The hyperfine ground state of an organic radical with 21 nuclei

A spin 1/2, S₁, has H = Σ A S₁·I (model values, MHz) with 2 × ¹H (I = 1/2, A = 30), 4 × ¹⁴N (I = 1, A = 24), 6 × ¹⁹F (I = 1/2, A = 8), 2 × ¹⁴N (I = 1, A = 2), 3 × ¹H (I = 1/2, A = −3) and 4 × ¹⁴N (I = 1, A = −12). Bound the lowest energy E₀.

Bounds are rounded outwards (lower ones down, upper ones up), term by term in the sums for δ. Errors come from the printed bounds.

E₀ is at least the sum of the minima of H's parts, and for spins a ≤ b a dot product lies between −a(b+1) and ab. Nucleus by nucleus, E₀ ≥ −2×30×(1/2)×(1/2 + 1) − 4×24×(1/2)×(1 + 1) − 6×8×(1/2)×(1/2 + 1) − 2×2×(1/2)×(1 + 1) − 3×3×(1/2)×(1/2) − 4×12×(1/2)×1 = −207.25.

Call the groups' total spins S₂ to S₇. A star of bonds has no sign problem, so by Perron–Frobenius the ground state has each at its largest size, K = 2×1/2 = 1 for S₂, 4×1 = 4 for S₃, 6×1/2 = 3 for S₄, 2×1 = 2 for S₅, 3×1/2 = 3/2 for S₆ and 4×1 = 4 for S₇. Lieb–Mattis gives its total spin, S = |1 + 4 + 3 + 2 − 3/2 − 4 − 1/2| = 4. The collinear state gives E₀ ≤ −(1/2)×(30×1 + 24×4 + 8×3 + 2×2 + 3×3/2 + 12×4) = −103.25, and group by group E₀ ≥ −30×(1/2)×(1 + 1) − 24×(1/2)×(4 + 1) − 8×(1/2)×(3 + 1) − 2×(1/2)×(2 + 1) − 3×(1/2)×(3/2) − 12×(1/2)×4 = −135.25.

Slice the couplings into nested layers, each with one coupling to a sum of spins S(…):
  6 S₁·S₂ ≥ −6×(1/2)×(1 + 1) = −6
  16 S₁·S(2,3) ≥ −16×(1/2)×(5 + 1) = −48
  6 S₁·S(2,3,4) ≥ −6×(1/2)×(8 + 1) = −27
  2 S₁·S(2,3,4,5) ≥ −2×(1/2)×(10 + 1) = −11
  −3 S₁·S₆ ≥ −3×(1/2)×(3/2) = −2.25
  −12 S₁·S₇ ≥ −12×(1/2)×4 = −24
So E₀ ≥ −118.25.

The negative couplings give at least −26.25, and the positive ones can be treated better. For spin 1/2 and A > 0 the ground state has every group up and the central spin down, mixed with single flip-flops. Its energy is −ΣAK/2 − δ, where the secular equation reads δ = Σ A²K/(2ΣAK + 2δ − A). Here 2ΣAK = 308 and A²K = 30²×1 = 900, 24²×4 = 2304, 8²×3 = 192, 2²×2 = 8. The right side falls with δ, so upper and lower bounds alternate, starting from half the largest A:
  δ ≤ 15 gives δ ≥ 900/308 + 2304/314 + 192/330 + 8/336 ≥ 2.92 + 7.33 + 0.58 + 0.02 = 10.85
  δ ≥ 10.85 gives δ ≤ 900/299.7 + 2304/305.7 + 192/321.7 + 8/327.7 ≤ 3.01 + 7.54 + 0.6 + 0.03 = 11.18
  δ ≤ 11.18 gives δ ≥ 900/300.36 + 2304/306.36 + 192/322.36 + 8/328.36 ≥ 2.996 + 7.52 + 0.595 + 0.024 = 11.135
  δ ≥ 11.135 gives δ ≤ 900/300.27 + 2304/306.27 + 192/322.27 + 8/328.27 ≤ 2.998 + 7.523 + 0.596 + 0.025 = 11.142
So E₀ ≥ −26.25 − (308/4 + 11.142) = −114.392.

From above, couple spins of sizes a and b to c (a ⊗ b → c), step by step. In a coupled state Sᵢ acts as gᵢS(X) (projection theorem), with g = 1 at first. Joining X to Y adds the energy G times the product S(X)·S(Y), where G = Σ A gᵢgⱼ over the bonds between them:
  Align S(1,7) to 9/2: g = 1/9 for spin 1/2 and 8/9 for spin 4, inner bonds −12×2 = −24.
  Align S(2,3,4) to 8: g = 1/8 for spin 1, 3/8 for spin 3 and 1/2 for spin 4.
  S(1,7) with S(2,3,4), 9/2 ⊗ 8 → 7/2: product (15.75 − 24.75 − 72)/2 = −40.5, G = 30×(1/9)×(1/8) + 24×(1/9)×(1/2) + 8×(1/9)×(3/8) = 25/12, energy −84.375; g scales by (24.75 − 40.5)/15.75 = −1 and 2.
  S(1,2,3,4,7) with S₅, 7/2 ⊗ 2 → 11/2: product (35.75 − 15.75 − 6)/2 = 7, G = 2×(−1/9) = −2/9, energy −14/9; g scales by (15.75 + 7)/35.75 = 7/11 and 4/11.
  S(1…5,7) with S₆, 11/2 ⊗ 3/2 → 4: product (20 − 35.75 − 3.75)/2 = −9.75, G = −3×(−7/99) = 7/33, energy −91/44.
So E₀ ≤ −24 − 84.375 − 14/9 − 91/44 < −111.99, with S = 4.

Diagonalizing 4075 states certifies −113.83 ≤ E₀ ≤ −113.82 MHz. Measured from the upper end, and relative to the 10.57 that it gains below the collinear state, the errors are 884% for nuclei, 203% for groups, 42% for layers, 5.4% for δ and 17% for the coupled state. At total Sᶻ = 4, ⟨Sᶻ⟩ ≈ −0.370 for S₁, 0.810 for S₂, 3.280 for S₃, 2.629 for S₄, 1.915 for S₅, −1.183 for S₆ and −3.080 for S₇, which add up to it apart from rounding.